Bounds on ground-state properties from bounds on energies

Example 1: protonated hydrogen cyanide with its C–N–H4 angle at 180°, in 6-31G

Protonated hydrogen cyanide (CH₂N⁺, SMILES C#[NH+]), with its C–N–H4 angle set to 180°. Its nuclei are fixed at these points, in Å:
C −0.454 0.392 0
N 0.403 −0.348 0
H3 −1.268 1.094 0
H4 1.172 −1.012 0
We keep 10 electrons in 20 localized RHF/6-31G orbitals, and freeze 4 core electrons. Filled in Hartree–Fock: 1 = σ(C–N), 2 = π(C–N), 3 = πz(C–N), 4 = σ(C–H3), 5 = σ(N–H4). Empty: 6 = σ*(C–N), 7 = π*(C–N), 8 = πz*(C–N), 9 = σ*(C–H3), 10 = σ*(N–H4). Outer (empty, and beyond the valence shells): 11–14 = s, px, py, pz on C; 15–18 = s, px, py, pz on N; 19 = s on H3; 20 = s on H4.

H is the Hamiltonian in these orbitals, defined by its integrals rounded to doubles, and E₀ is its lowest singlet energy, in this finite basis and not the continuum. Energies are in millihartree, measured from the Hartree–Fock energy, rounded to −93.11758 hartree. Hartree–Fock means the solution that our iterations reach, which need not be the lowest. Bounds are proved, rounding errors included, and other numbers are only computed. The bounds are rounded outwards, and the windows between them come from the printed numbers. A solve can stop short of its optimum, usually by under 0.1 millihartree, so two solves of the same program can differ slightly.

A lower bound L comes from a semidefinite program that writes H − L as a sum of squares, plus terms that vanish at this electron number and spin. The P, Q and G conditions supply the squares O†O in which O is a sum of terms a_p a_q (P), of terms a†_p a†_q (Q), or of terms a†_p a_q and a constant (G). The T2′ condition supplies (C + u)†(C + u) + (C + v)(C + v)†, whose three-body parts cancel. Here C is a sum of cubic terms a†_p a_q a_r, and u and v are sums of single annihilators. We use the doublet part of T2′, in which C has spin ½ and is a sum of terms E_pq a_r, where E_pq = a†_p↑ a_q↑ + a†_p↓ a_q↓. The dual program minimizes the energy over one- and two-electron density matrices that give the vanishing terms a zero mean and no allowed square a negative one. No real state need have these relaxed density matrices.

An upper bound comes from a trial state, for which we try two or more choices of orbitals and starting point, suggested by a rough solve with T2′, and keep the most promising. Apart from the bound, we compute the state's second-order perturbation correction, from a random sample of its terms if there are too many to sum. After the rough solve, each solve starts near the trial state's density matrices or from an earlier solution, so a relaxed value that hardly affects the lower bound can stay too close to the trial state's.

A selected-CI trial state of about 1 million determinants in natural orbitals gives E₀ ≤ −220.06, and second-order perturbation theory would lower its energy by 0.02. P, Q and G give E₀ ≥ −262.00, so the window between the bounds is 41.94 wide. Adding T2′ gives E₀ ≥ −221.49, a window of 1.43.

To bound the mean of an observable A, let E(λ) be the lowest singlet energy of H + λ(A − m), where m is the trial state's mean, rounded. Every lowest singlet of H has E(λ) ≤ E₀ + λ(⟨A⟩ − m), and E₀ ≤ U = −220.06. So a lower bound L on E(λ) gives ⟨A⟩ ≥ m − (U − L)/λ if λ > 0, and ⟨A⟩ ≤ m + (U − L)/|λ| if λ < 0.

If the window is W at λ = 0 and L falls by χλ²/2, the best |λ| is √(2W/χ), which bounds ⟨A⟩ to within √(2Wχ). We estimate χ as 2σ²/Δ, where σ² is the squared norm of (A − m)ψ and Δ is its mean excitation energy, both within the determinants of the trial state ψ. Each solve also gives the relaxed mean of A, and so that of H itself, which is L − λ(relaxed mean of A − m). At the best λ this equals U. So we raise |λ| if it lies below U, and lower |λ| if it lies above. For each sign we stop when it is near U, when the relaxed mean of A is nearly at the end of its range, or after four tries.

Observable 1 is the kinetic energy of the electrons that aren't frozen, in hartree. Its mean is 16.733 in Hartree–Fock and m = 17.081 in the trial state. The relaxed density matrices give 17.149 with P, Q and G, and 17.088 with T2′. Here σ² = 16 and Δ = 1800, so χ ≈ 0.018.

With P, Q and G, W ≈ 42, so we start at |λ| = 68 and expect ±1.2.
λ | relaxed mean of A | E(λ) ≥ | ⟨A⟩ | relaxed mean of H − U
68 | 15.779 | −304.81 | ≥ m − 84.75/68 ≥ 15.834 | 4
−68 | 18.678 | −317.60 | ≤ m + 97.54/68 ≤ 18.516 | 11
−60 | 18.488 | −305.57 | ≤ m + 85.51/60 ≤ 18.507 | −1
So 15.834 ≤ ⟨A⟩ ≤ 18.507.

With T2′, W ≈ 1.4, so we start at |λ| = 12 and expect ±0.22.
λ | relaxed mean of A | E(λ) ≥ | ⟨A⟩ | relaxed mean of H − U
12 | 16.836 | −222.92 | ≥ m − 2.86/12 ≥ 16.842 | 0.1
−12 | 17.344 | −223.10 | ≤ m + 3.04/12 ≤ 17.335 | 0.1
So 16.842 ≤ ⟨A⟩ ≤ 17.335.

Observable 2 is the probability n↑n↓ that π*(C–N) holds two electrons. Its mean is 0.000 in Hartree–Fock and m = 0.019 in the trial state. The relaxed density matrices give 0.028 with P, Q and G, and 0.019 with T2′. Here σ² = 0.018 and Δ = 1100, so χ ≈ 3.3×10⁻⁵.

With P, Q and G, W ≈ 42, so we start at |λ| = 1600 and expect ±0.053.
λ | relaxed mean of A | E(λ) ≥ | ⟨A⟩ | relaxed mean of H − U
1600 | 0.002 | −281.72 | ≥ m − 61.66/1600 ≥ −0.020 | −34
−1600 | 0.966 | −1042.75 | ≤ m + 822.69/1600 ≤ 0.534 | 693
−330 | 0.074 | −272.32 | ≤ m + 52.26/330 ≤ 0.178 | −34
−590 | 0.179 | −297.21 | ≤ m + 77.15/590 ≤ 0.150 | 17
−530 | 0.139 | −288.86 | ≤ m + 68.80/530 ≤ 0.149 | −5
So −0.020 ≤ ⟨A⟩ ≤ 0.149. The lower end is no news, as A ≥ 0 in any state.

With T2′, W ≈ 1.4, so we start at |λ| = 290 and expect ±0.0096.
λ | relaxed mean of A | E(λ) ≥ | ⟨A⟩ | relaxed mean of H − U
290 | 0.0105 | −222.90 | ≥ m − 2.84/290 ≥ 0.009 | −0.4
340 | 0.0097 | −223.35 | ≥ m − 3.29/340 ≥ 0.009 | −0.1
−290 | 0.0413 | −224.20 | ≤ m + 4.14/290 ≤ 0.034 | 2.3
−170 | 0.0293 | −222.31 | ≤ m + 2.25/170 ≤ 0.033 | −0.5
−200 | 0.0317 | −222.65 | ≤ m + 2.59/200 ≤ 0.032 | 0.0
So 0.009 ≤ ⟨A⟩ ≤ 0.032.

Observable 3 is the ionic weight, the sum of n↑n↓ over the orbitals (πz(C–N) ± πz*(C–N))/√2, which lie mostly at the bond's two ends. Its mean is 0.500 in Hartree–Fock and m = 0.381 in the trial state. The relaxed density matrices give 0.369 with P, Q and G, and 0.379 with T2′. Here σ² = 0.24 and Δ = 910, so χ ≈ 5.3×10⁻⁴.

With P, Q and G, W ≈ 42, so we start at |λ| = 400 and expect ±0.21.
λ | relaxed mean of A | E(λ) ≥ | ⟨A⟩ | relaxed mean of H − U
400 | 0.166 | −315.78 | ≥ m − 95.72/400 ≥ 0.141 | −10
460 | 0.150 | −329.16 | ≥ m − 109.10/460 ≥ 0.143 | −3
−400 | 0.690 | −331.05 | ≤ m + 110.99/400 ≤ 0.659 | 13
−350 | 0.652 | −316.57 | ≤ m + 96.51/350 ≤ 0.657 | −2
So 0.143 ≤ ⟨A⟩ ≤ 0.657.

With T2′, W ≈ 1.4, so we start at |λ| = 73 and expect ±0.039.
λ | relaxed mean of A | E(λ) ≥ | ⟨A⟩ | relaxed mean of H − U
73 | 0.336 | −223.24 | ≥ m − 3.18/73 ≥ 0.337 | 0.1
−73 | 0.425 | −222.99 | ≤ m + 2.93/73 ≤ 0.422 | 0.3
So 0.337 ≤ ⟨A⟩ ≤ 0.422.

Observable 4 is the occupation of σ(C–H3). Its mean is 2.000 in Hartree–Fock and m = 1.971 in the trial state. The relaxed density matrices give 1.959 with P, Q and G, and 1.971 with T2′. Here σ² = 0.046 and Δ = 2000, so χ ≈ 4.6×10⁻⁵.

With P, Q and G, W ≈ 42, so we start at |λ| = 1400 and expect ±0.062.
λ | relaxed mean of A | E(λ) ≥ | ⟨A⟩ | relaxed mean of H − U
1400 | 0.024 | −1733.72 | ≥ m − 1513.66/1400 ≥ 0.889 | 1212
220 | 1.931 | −267.18 | ≥ m − 47.12/220 ≥ 1.756 | −38
480 | 1.720 | −293.88 | ≥ m − 73.82/480 ≥ 1.817 | 47
400 | 1.851 | −279.95 | ≥ m − 59.89/400 ≥ 1.821 | −12
−1400 | 1.991 | −276.61 | ≤ m + 56.55/1400 ≤ 2.012 | −29
−2600 | 1.995 | −303.70 | ≤ m + 83.64/2600 ≤ 2.004 | −21
−3700 | 1.997 | −331.56 | ≤ m + 111.50/3700 ≤ 2.002 | −15
−4700 | 1.9979 | −358.03 | ≤ m + 137.97/4700 ≤ 2.001 | −12
So 1.821 ≤ ⟨A⟩ ≤ 2.001. The upper end is no news, as A ≤ 2 in any state.

With T2′, W ≈ 1.4, so we start at |λ| = 250 and expect ±0.011.
λ | relaxed mean of A | E(λ) ≥ | ⟨A⟩ | relaxed mean of H − U
250 | 1.9472 | −224.01 | ≥ m − 3.95/250 ≥ 1.955 | 2.0
150 | 1.9596 | −222.30 | ≥ m − 2.24/150 ≥ 1.956 | −0.5
180 | 1.9565 | −222.69 | ≥ m − 2.63/180 ≥ 1.956 | 0.0
−250 | 1.9805 | −222.76 | ≤ m + 2.70/250 ≤ 1.982 | −0.3
−290 | 1.9815 | −223.16 | ≤ m + 3.10/290 ≤ 1.982 | −0.1
So 1.956 ≤ ⟨A⟩ ≤ 1.982.

Observable 5 is the bond order, half the occupation of σ(N–H4) minus half that of σ*(N–H4). Its mean is 1.000 in Hartree–Fock and m = 0.977 in the trial state. The relaxed density matrices give 0.970 with P, Q and G, and 0.977 with T2′. Here σ² = 0.032 and Δ = 2300, so χ ≈ 2.8×10⁻⁵.

With P, Q and G, W ≈ 42, so we start at |λ| = 1700 and expect ±0.048.
λ | relaxed mean of A | E(λ) ≥ | ⟨A⟩ | relaxed mean of H − U
1700 | −0.902 | −1809.08 | ≥ m − 1589.02/1700 ≥ 0.042 | 1605
230 | 0.956 | −264.99 | ≥ m − 44.93/230 ≥ 0.781 | −40
580 | 0.871 | −282.34 | ≥ m − 62.28/580 ≥ 0.869 | −1
−1700 | 0.992 | −275.72 | ≤ m + 55.66/1700 ≤ 1.010 | −30
−3500 | 0.996 | −306.85 | ≤ m + 86.79/3500 ≤ 1.002 | −20
−5100 | 0.9974 | −338.38 | ≤ m + 118.32/5100 ≤ 1.001 | −14
−6400 | 0.9980 | −365.28 | ≤ m + 145.22/6400 ≤ 1.000 | −11
So 0.869 ≤ ⟨A⟩ ≤ 1.000. The upper end is no news, as A ≤ 1 in any state.

With T2′, W ≈ 1.4, so we start at |λ| = 320 and expect ±0.0089.
λ | relaxed mean of A | E(λ) ≥ | ⟨A⟩ | relaxed mean of H − U
320 | 0.9573 | −224.08 | ≥ m − 4.02/320 ≥ 0.964 | 2.3
190 | 0.9680 | −222.28 | ≥ m − 2.22/190 ≥ 0.965 | −0.5
220 | 0.9660 | −222.58 | ≥ m − 2.52/220 ≥ 0.965 | −0.1
−320 | 0.9842 | −222.75 | ≤ m + 2.69/320 ≤ 0.986 | −0.4
−370 | 0.9850 | −223.13 | ≤ m + 3.07/370 ≤ 0.986 | −0.1
So 0.965 ≤ ⟨A⟩ ≤ 0.986.

Observable 6 is the dipole moment along y, about the origin, in atomic units, with the nuclei and any core included. Its mean is 0.164 in Hartree–Fock and m = 0.037 in the trial state. The relaxed density matrices give 0.034 with P, Q and G, and 0.035 with T2′. Here σ² = 2.9 and Δ = 820, so χ ≈ 0.0071.

With P, Q and G, W ≈ 42, so we start at |λ| = 110 and expect ±0.77.
λ | relaxed mean of A | E(λ) ≥ | ⟨A⟩ | relaxed mean of H − U
110 | −1.197 | −329.12 | ≥ m − 109.06/110 ≥ −0.955 | 27
84 | −0.895 | −300.96 | ≥ m − 80.90/84 ≥ −0.927 | −3
−110 | 1.245 | −327.76 | ≤ m + 107.70/110 ≤ 1.017 | 25
−85 | 0.964 | −301.09 | ≤ m + 81.03/85 ≤ 0.991 | −2
So −0.927 ≤ ⟨A⟩ ≤ 0.991.

With T2′, W ≈ 1.4, so we start at |λ| = 20 and expect ±0.14.
λ | relaxed mean of A | E(λ) ≥ | ⟨A⟩ | relaxed mean of H − U
20 | −0.180 | −223.66 | ≥ m − 3.60/20 ≥ −0.143 | 0.7
16 | −0.136 | −222.88 | ≥ m − 2.82/16 ≥ −0.140 | −0.1
−20 | 0.250 | −223.59 | ≤ m + 3.53/20 ≤ 0.214 | 0.7
−16 | 0.207 | −222.83 | ≤ m + 2.77/16 ≤ 0.211 | 0.0
So −0.140 ≤ ⟨A⟩ ≤ 0.211.

Example 2: ammonia oxide with its N–O bond stretched to 2.25 Å, in 6-31G

The definitions and methods carry over from above, with every symbol now referring to this example.

Ammonia oxide (H₃NO, SMILES [NH3+][O-]), with its N–O bond stretched from 1.35 to 2.25 Å. Its nuclei are fixed at these points, in Å:
N 0 0.937 0
O 0 −1.313 0
H3 0.486 1.315 0.841
H4 −0.971 1.315 0
H5 0.486 1.315 −0.841
We keep 14 electrons in 22 localized RHF/6-31G orbitals, and freeze 4 core electrons. Filled in Hartree–Fock: 1 = sp(N), 2 = σ(N–H3), 3 = σ(N–H4), 4 = σ(N–H5), 5 = s(O), 6 = px(O), 7 = pz(O). Empty: 8 = σ*(N–H3), 9 = σ*(N–H4), 10 = σ*(N–H5), 11 = py(O). Outer (empty, and beyond the valence shells): 12–15 = s, px, py, pz on N; 16–19 = s, px, py, pz on O; 20 = s on H3; 21 = s on H4; 22 = s on H5.

Energies are in millihartree, measured from the Hartree–Fock energy, rounded to −130.84313 hartree.

A selected-CI trial state of about 1 million determinants in localized orbitals gives E₀ ≤ −238.63, and second-order perturbation theory would lower its energy by 0.42. P, Q and G give E₀ ≥ −302.48, so the window between the bounds is 63.85 wide. Adding T2′ gives E₀ ≥ −242.15, a window of 3.52.

Every lowest singlet of H has E(λ) ≤ E₀ + λ(⟨A⟩ − m), and E₀ ≤ U = −238.63.

Observable 1 is the ionic weight, the sum of n↑n↓ over the orbitals (σ(N–H3) ± σ*(N–H3))/√2, which lie mostly at the bond's two ends. Its mean is 0.500 in Hartree–Fock and m = 0.415 in the trial state. The relaxed density matrices give 0.397 with P, Q and G, and 0.414 with T2′. Here σ² = 0.24 and Δ = 1800, so χ ≈ 2.7×10⁻⁴.

With P, Q and G, W ≈ 64, so we start at |λ| = 690 and expect ±0.19.
λ | relaxed mean of A | E(λ) ≥ | ⟨A⟩ | relaxed mean of H − U
690 | 0.217 | −380.02 | ≥ m − 141.39/690 ≥ 0.210 | −5
−690 | 0.943 | −441.94 | ≤ m + 203.31/690 ≤ 0.710 | 161
−350 | 0.593 | −328.04 | ≤ m + 89.41/350 ≤ 0.671 | −27
−430 | 0.653 | −344.44 | ≤ m + 105.81/430 ≤ 0.662 | −3
So 0.210 ≤ ⟨A⟩ ≤ 0.662.

With T2′, W ≈ 3.5, so we start at |λ| = 160 and expect ±0.043.
λ | relaxed mean of A | E(λ) ≥ | ⟨A⟩ | relaxed mean of H − U
160 | 0.367 | −246.11 | ≥ m − 7.48/160 ≥ 0.368 | 0.2
−160 | 0.464 | −245.92 | ≤ m + 7.29/160 ≤ 0.461 | 0.6
So 0.368 ≤ ⟨A⟩ ≤ 0.461.

Observable 2 is the net charge of H5, from intrinsic atomic orbitals (built on a minimal ANO-RCC basis), with any outer orbital counted on its own atom. Its mean is 0.232 in Hartree–Fock and m = 0.229 in the trial state. The relaxed density matrices give 0.224 with P, Q and G, and 0.229 with T2′. Here σ² = 0.39 and Δ = 1000, so χ ≈ 7.8×10⁻⁴.

With P, Q and G, W ≈ 64, so we start at |λ| = 410 and expect ±0.32.
λ | relaxed mean of A | E(λ) ≥ | ⟨A⟩ | relaxed mean of H − U
410 | −0.356 | −406.85 | ≥ m − 168.22/410 ≥ −0.182 | 72
270 | −0.096 | −344.31 | ≥ m − 105.68/270 ≥ −0.163 | −18
310 | −0.158 | −358.60 | ≥ m − 119.97/310 ≥ −0.158 | 0
−410 | 0.557 | −373.73 | ≤ m + 135.10/410 ≤ 0.559 | −1
So −0.158 ≤ ⟨A⟩ ≤ 0.559.

With T2′, W ≈ 3.5, so we start at |λ| = 95 and expect ±0.074.
λ | relaxed mean of A | E(λ) ≥ | ⟨A⟩ | relaxed mean of H − U
95 | 0.133 | −246.63 | ≥ m − 8.00/95 ≥ 0.144 | 1.1
81 | 0.148 | −245.38 | ≥ m − 6.75/81 ≥ 0.145 | −0.2
−95 | 0.319 | −246.52 | ≤ m + 7.89/95 ≤ 0.313 | 0.7
So 0.145 ≤ ⟨A⟩ ≤ 0.313.

Observable 3 is the dipole moment along y, in atomic units, with the nuclei and any core included. Its mean is 1.410 in Hartree–Fock and m = 1.843 in the trial state. The relaxed density matrices give 2.050 with P, Q and G, and 1.899 with T2′. Here σ² = 5.6 and Δ = 590, so χ ≈ 0.019.

With P, Q and G, W ≈ 64, so we start at |λ| = 82 and expect ±1.6.
λ | relaxed mean of A | E(λ) ≥ | ⟨A⟩ | relaxed mean of H − U
82 | −1.622 | −414.80 | ≥ m − 176.17/82 ≥ −0.306 | 108
48 | 0.335 | −331.94 | ≥ m − 93.31/48 ≥ −0.101 | −21
56 | −0.062 | −345.54 | ≥ m − 106.91/56 ≥ −0.067 | 0
−82 | 4.790 | −437.85 | ≤ m + 199.22/82 ≤ 4.273 | 42
−62 | 4.230 | −384.44 | ≤ m + 145.81/62 ≤ 4.195 | 2
So −0.067 ≤ ⟨A⟩ ≤ 4.195.

With T2′, W ≈ 3.5, so we start at |λ| = 19 and expect ±0.36.
λ | relaxed mean of A | E(λ) ≥ | ⟨A⟩ | relaxed mean of H − U
19 | 1.309 | −247.02 | ≥ m − 8.39/19 ≥ 1.401 | 1.8
15 | 1.418 | −245.10 | ≥ m − 6.47/15 ≥ 1.411 | −0.1
−19 | 2.686 | −250.47 | ≤ m + 11.84/19 ≤ 2.467 | 4.2
−12 | 2.375 | −245.67 | ≤ m + 7.04/12 ≤ 2.430 | −0.7
So 1.411 ≤ ⟨A⟩ ≤ 2.430.

Observable 4 is the probability n↑n↓ that sp(N) holds two electrons. Its mean is 1.000 in Hartree–Fock and m = 0.944 in the trial state. The relaxed density matrices give 0.876 with P, Q and G, and 0.919 with T2′. Here σ² = 0.053 and Δ = 1100, so χ ≈ 9.6×10⁻⁵.

With P, Q and G, W ≈ 64, so we start at |λ| = 1200 and expect ±0.11.
λ | relaxed mean of A | E(λ) ≥ | ⟨A⟩ | relaxed mean of H − U
1200 | 0.009 | −1261.33 | ≥ m − 1022.70/1200 ≥ 0.091 | 99
720 | 0.017 | −814.00 | ≥ m − 575.37/720 ≥ 0.144 | 92
440 | 0.033 | −556.18 | ≥ m − 317.55/440 ≥ 0.222 | 83
280 | 0.103 | −413.56 | ≥ m − 174.93/280 ≥ 0.319 | 61
−1200 | 0.987 | −332.46 | ≤ m + 93.83/1200 ≤ 1.023 | −42
−2200 | 0.992 | −378.81 | ≤ m + 140.18/2200 ≤ 1.008 | −35
−3300 | 0.995 | −433.58 | ≤ m + 194.95/3300 ≤ 1.004 | −27
−4500 | 0.996 | −495.58 | ≤ m + 256.95/4500 ≤ 1.002 | −23
So 0.319 ≤ ⟨A⟩ ≤ 1.002. The upper end is no news, as A ≤ 1 in any state.

With T2′, W ≈ 3.5, so we start at |λ| = 270 and expect ±0.026.
λ | relaxed mean of A | E(λ) ≥ | ⟨A⟩ | relaxed mean of H − U
270 | 0.197 | −325.19 | ≥ m − 86.56/270 ≥ 0.623 | 115.1
39 | 0.877 | −243.84 | ≥ m − 5.21/39 ≥ 0.810 | −2.6
67 | 0.832 | −246.31 | ≥ m − 7.68/67 ≥ 0.829 | −0.2
−270 | 0.973 | −245.92 | ≤ m + 7.29/270 ≤ 0.971 | 0.5
So 0.829 ≤ ⟨A⟩ ≤ 0.971.

Observable 5 is the kinetic energy of the electrons that aren't frozen, in hartree. Its mean is 27.780 in Hartree–Fock and m = 27.925 in the trial state. The relaxed density matrices give 28.025 with P, Q and G, and 27.952 with T2′. Here σ² = 39 and Δ = 1900, so χ ≈ 0.041.

With P, Q and G, W ≈ 64, so we start at |λ| = 56 and expect ±2.3.
λ | relaxed mean of A | E(λ) ≥ | ⟨A⟩ | relaxed mean of H − U
56 | 25.687 | −363.55 | ≥ m − 124.92/56 ≥ 25.694 | 0
−56 | 30.602 | −379.09 | ≤ m + 140.46/56 ≤ 30.434 | 9
So 25.694 ≤ ⟨A⟩ ≤ 30.434.

With T2′, W ≈ 3.5, so we start at |λ| = 13 and expect ±0.54.
λ | relaxed mean of A | E(λ) ≥ | ⟨A⟩ | relaxed mean of H − U
13 | 27.382 | −245.52 | ≥ m − 6.89/13 ≥ 27.395 | 0.2
−13 | 28.535 | −246.28 | ≤ m + 7.65/13 ≤ 28.514 | 0.3
So 27.395 ≤ ⟨A⟩ ≤ 28.514.

Observable 6 is the bond order, half the occupation of σ(N–H3) minus half that of σ*(N–H3). Its mean is 1.000 in Hartree–Fock and m = 0.972 in the trial state. The relaxed density matrices give 0.960 with P, Q and G, and 0.970 with T2′. Here σ² = 0.042 and Δ = 2100, so χ ≈ 4.0×10⁻⁵.

With P, Q and G, W ≈ 64, so we start at |λ| = 1800 and expect ±0.072.
λ | relaxed mean of A | E(λ) ≥ | ⟨A⟩ | relaxed mean of H − U
1800 | −0.892 | −2293.23 | ≥ m − 2054.60/1800 ≥ −0.170 | 1301
330 | 0.871 | −315.13 | ≥ m − 76.50/330 ≥ 0.740 | −43
520 | 0.461 | −363.48 | ≥ m − 124.85/520 ≥ 0.731 | 141
410 | 0.772 | −326.74 | ≥ m − 88.11/410 ≥ 0.757 | −6
−1800 | 0.991 | −321.18 | ≤ m + 82.55/1800 ≤ 1.018 | −48
−3900 | 0.996 | −367.51 | ≤ m + 128.88/3900 ≤ 1.006 | −35
−6100 | 0.998 | −422.43 | ≤ m + 183.80/6100 ≤ 1.003 | −25
−8300 | 0.9985 | −479.90 | ≤ m + 241.27/8300 ≤ 1.002 | −21
So 0.757 ≤ ⟨A⟩ ≤ 1.002. The upper end is no news, as A ≤ 1 in any state.

With T2′, W ≈ 3.5, so we start at |λ| = 420 and expect ±0.017.
λ | relaxed mean of A | E(λ) ≥ | ⟨A⟩ | relaxed mean of H − U
420 | 0.8721 | −253.49 | ≥ m − 14.86/420 ≥ 0.936 | 27.1
130 | 0.961 | −242.95 | ≥ m − 4.32/130 ≥ 0.938 | −2.9
220 | 0.951 | −244.35 | ≥ m − 5.72/220 ≥ 0.946 | −1.1
250 | 0.947 | −245.05 | ≥ m − 6.42/250 ≥ 0.946 | −0.2
−420 | 0.9827 | −244.40 | ≤ m + 5.77/420 ≤ 0.986 | −1.3
−540 | 0.9847 | −245.81 | ≤ m + 7.18/540 ≤ 0.986 | −0.3
So 0.946 ≤ ⟨A⟩ ≤ 0.986.

Example 3: phosphorane with its P–H6 bond stretched to 2.35 Å, in 6-31G

The definitions and methods carry over from above, with every symbol now referring to this example.

Phosphorane (H₅P, SMILES [PH5]), with its P–H6 bond stretched from 1.38 to 2.35 Å. Its nuclei are fixed at these points, in Å:
P 0 0 −0.048
H2 1.487 0 −0.048
H3 0 −1.198 −0.74
H4 −1.487 0 −0.048
H5 0 1.198 −0.74
H6 0 0 2.302
We keep 10 electrons in 18 localized RHF/6-31G orbitals, and freeze 10 core electrons. Filled in Hartree–Fock: 1 = σ(P–H2), 2 = σ(P–H3), 3 = σ(P–H4), 4 = σ(P–H5), 5 = σ(P–H6). Empty: 6 = σ*(H2–P–H6), 7 = σ*(P–H3), 8 = σ*(H4–P–H6), 9 = σ*(P–H5). Outer (empty, and beyond the valence shells): 10–13 = s, px, py, pz on P; 14 = s on H2; 15 = s on H3; 16 = s on H4; 17 = s on H5; 18 = s on H6.

Energies are in millihartree, measured from the Hartree–Fock energy, rounded to −343.31216 hartree.

A selected-CI trial state of about 2 million determinants in natural orbitals gives E₀ ≤ −154.55, and second-order perturbation theory would lower its energy by less than 0.01. P, Q and G give E₀ ≥ −191.19, so the window between the bounds is 36.64 wide. Adding T2′ gives E₀ ≥ −155.63, a window of 1.08.

Every lowest singlet of H has E(λ) ≤ E₀ + λ(⟨A⟩ − m), and E₀ ≤ U = −154.55.

Observable 1 is the net charge of P, from intrinsic atomic orbitals (built on a minimal ANO-RCC basis), with any outer orbital counted on its own atom. Its mean is 0.444 in Hartree–Fock and m = 0.308 in the trial state. The relaxed density matrices give 0.294 with P, Q and G, and 0.308 with T2′. Here σ² = 1.4 and Δ = 810, so χ ≈ 0.0035.

With P, Q and G, W ≈ 37, so we start at |λ| = 150 and expect ±0.51.
λ | relaxed mean of A | E(λ) ≥ | ⟨A⟩ | relaxed mean of H − U
150 | −0.371 | −243.69 | ≥ m − 89.14/150 ≥ −0.287 | 13
130 | −0.288 | −230.99 | ≥ m − 76.44/130 ≥ −0.280 | 1
−150 | 0.961 | −239.43 | ≤ m + 84.88/150 ≤ 0.874 | 13
−130 | 0.874 | −227.24 | ≤ m + 72.69/130 ≤ 0.868 | 1
So −0.280 ≤ ⟨A⟩ ≤ 0.868.

With T2′, W ≈ 1.1, so we start at |λ| = 25 and expect ±0.088.
λ | relaxed mean of A | E(λ) ≥ | ⟨A⟩ | relaxed mean of H − U
25 | 0.190 | −157.12 | ≥ m − 2.57/25 ≥ 0.205 | 0.4
21 | 0.207 | −156.69 | ≥ m − 2.14/21 ≥ 0.206 | 0.0
−25 | 0.424 | −157.07 | ≤ m + 2.52/25 ≤ 0.409 | 0.4
−21 | 0.406 | −156.64 | ≤ m + 2.09/21 ≤ 0.408 | 0.0
So 0.206 ≤ ⟨A⟩ ≤ 0.408.

Observable 2 is the number of electrons in the orbitals that Hartree–Fock leaves empty. Its mean is 0.000 in Hartree–Fock and m = 0.446 in the trial state. The relaxed density matrices give 0.518 with P, Q and G, and 0.452 with T2′. Here σ² = 0.76 and Δ = 740, so χ ≈ 0.0021.

With P, Q and G, W ≈ 37, so we start at |λ| = 190 and expect ±0.39.
λ | relaxed mean of A | E(λ) ≥ | ⟨A⟩ | relaxed mean of H − U
190 | 0.186 | −218.57 | ≥ m − 64.02/190 ≥ 0.109 | −15
250 | 0.152 | −235.25 | ≥ m − 80.70/250 ≥ 0.123 | −7
280 | 0.139 | −244.27 | ≥ m − 89.72/280 ≥ 0.125 | −4
−190 | 1.958 | −341.99 | ≤ m + 187.44/190 ≤ 1.433 | 100
−93 | 1.225 | −225.79 | ≤ m + 71.24/93 ≤ 1.213 | 1
So 0.125 ≤ ⟨A⟩ ≤ 1.213.

With T2′, W ≈ 1.1, so we start at |λ| = 32 and expect ±0.068.
λ | relaxed mean of A | E(λ) ≥ | ⟨A⟩ | relaxed mean of H − U
32 | 0.346 | −157.24 | ≥ m − 2.69/32 ≥ 0.361 | 0.5
26 | 0.363 | −156.69 | ≥ m − 2.14/26 ≥ 0.363 | 0.0
−32 | 0.624 | −158.36 | ≤ m + 3.81/32 ≤ 0.566 | 1.9
−19 | 0.543 | −156.59 | ≤ m + 2.04/19 ≤ 0.554 | −0.2
So 0.363 ≤ ⟨A⟩ ≤ 0.554.

Observable 3 is the occupation of σ*(H4–P–H6). Its mean is 0.000 in Hartree–Fock and m = 0.162 in the trial state. The relaxed density matrices give 0.175 with P, Q and G, and 0.164 with T2′. Here σ² = 0.22 and Δ = 690, so χ ≈ 6.4×10⁻⁴.

With P, Q and G, W ≈ 37, so we start at |λ| = 340 and expect ±0.22.
λ | relaxed mean of A | E(λ) ≥ | ⟨A⟩ | relaxed mean of H − U
340 | 0.046 | −216.82 | ≥ m − 62.27/340 ≥ −0.022 | −23
590 | 0.028 | −248.34 | ≥ m − 93.79/590 ≥ 0.003 | −15
790 | 0.021 | −275.92 | ≥ m − 121.37/790 ≥ 0.008 | −10
940 | 0.017 | −297.40 | ≥ m − 142.85/940 ≥ 0.010 | −7
−340 | 1.389 | −382.72 | ≤ m + 228.17/340 ≤ 0.834 | 189
−130 | 0.487 | −208.68 | ≤ m + 54.13/130 ≤ 0.579 | −12
−160 | 0.630 | −220.53 | ≤ m + 65.98/160 ≤ 0.575 | 9
So 0.010 ≤ ⟨A⟩ ≤ 0.575.

With T2′, W ≈ 1.1, so we start at |λ| = 59 and expect ±0.038.
λ | relaxed mean of A | E(λ) ≥ | ⟨A⟩ | relaxed mean of H − U
59 | 0.114 | −157.11 | ≥ m − 2.56/59 ≥ 0.118 | 0.3
−59 | 0.258 | −158.22 | ≤ m + 3.67/59 ≤ 0.225 | 2.0
−33 | 0.209 | −156.39 | ≤ m + 1.84/33 ≤ 0.218 | −0.3
−38 | 0.216 | −156.64 | ≤ m + 2.09/38 ≤ 0.217 | 0.0
So 0.118 ≤ ⟨A⟩ ≤ 0.217.

Observable 4 is the number of electrons in the outer orbitals. Its mean is 0.000 in Hartree–Fock and m = 0.038 in the trial state. The relaxed density matrices give 0.058 with P, Q and G, and 0.039 with T2′. Here σ² = 0.052 and Δ = 1700, so χ ≈ 6.1×10⁻⁵.

With P, Q and G, W ≈ 37, so we start at |λ| = 1100 and expect ±0.067.
λ | relaxed mean of A | E(λ) ≥ | ⟨A⟩ | relaxed mean of H − U
1100 | 0.013 | −203.95 | ≥ m − 49.40/1100 ≥ −0.007 | −22
1800 | 0.007 | −223.99 | ≥ m − 69.44/1800 ≥ −0.001 | −14
2400 | 0.005 | −243.26 | ≥ m − 88.71/2400 ≥ 0.001 | −10
2800 | 0.004 | −256.70 | ≥ m − 102.15/2800 ≥ 0.001 | −7
−1100 | 7.772 | −3463.15 | ≤ m + 3308.60/1100 ≤ 3.046 | 5199
−110 | 0.077 | −194.32 | ≤ m + 39.77/110 ≤ 0.400 | −35
−280 | 0.146 | −205.64 | ≤ m + 51.09/280 ≤ 0.221 | −21
−370 | 0.433 | −222.40 | ≤ m + 67.85/370 ≤ 0.222 | 78
So 0.001 ≤ ⟨A⟩ ≤ 0.221.

With T2′, W ≈ 1.1, so we start at |λ| = 190 and expect ±0.012.
λ | relaxed mean of A | E(λ) ≥ | ⟨A⟩ | relaxed mean of H − U
190 | 0.0276 | −156.63 | ≥ m − 2.08/190 ≥ 0.027 | −0.1
−190 | 0.0617 | −157.67 | ≤ m + 3.12/190 ≤ 0.055 | 1.4
−120 | 0.0511 | −156.40 | ≤ m + 1.85/120 ≤ 0.054 | −0.3
−140 | 0.0536 | −156.69 | ≤ m + 2.14/140 ≤ 0.054 | 0.0
So 0.027 ≤ ⟨A⟩ ≤ 0.054.

Observable 5 is the kinetic energy of the electrons that aren't frozen, in hartree. Its mean is 10.468 in Hartree–Fock and m = 10.881 in the trial state. The relaxed density matrices give 10.938 with P, Q and G, and 10.886 with T2′. Here σ² = 9.9 and Δ = 970, so χ ≈ 0.020.

With P, Q and G, W ≈ 37, so we start at |λ| = 61 and expect ±1.2.
λ | relaxed mean of A | E(λ) ≥ | ⟨A⟩ | relaxed mean of H − U
61 | 9.689 | −226.79 | ≥ m − 72.24/61 ≥ 9.696 | 0
−61 | 12.386 | −237.80 | ≤ m + 83.25/61 ≤ 12.246 | 9
So 9.696 ≤ ⟨A⟩ ≤ 12.246.

With T2′, W ≈ 1.1, so we start at |λ| = 10 and expect ±0.21.
λ | relaxed mean of A | E(λ) ≥ | ⟨A⟩ | relaxed mean of H − U
10 | 10.666 | −156.68 | ≥ m − 2.13/10 ≥ 10.668 | 0.0
−10 | 11.113 | −156.81 | ≤ m + 2.26/10 ≤ 11.107 | 0.1
So 10.668 ≤ ⟨A⟩ ≤ 11.107.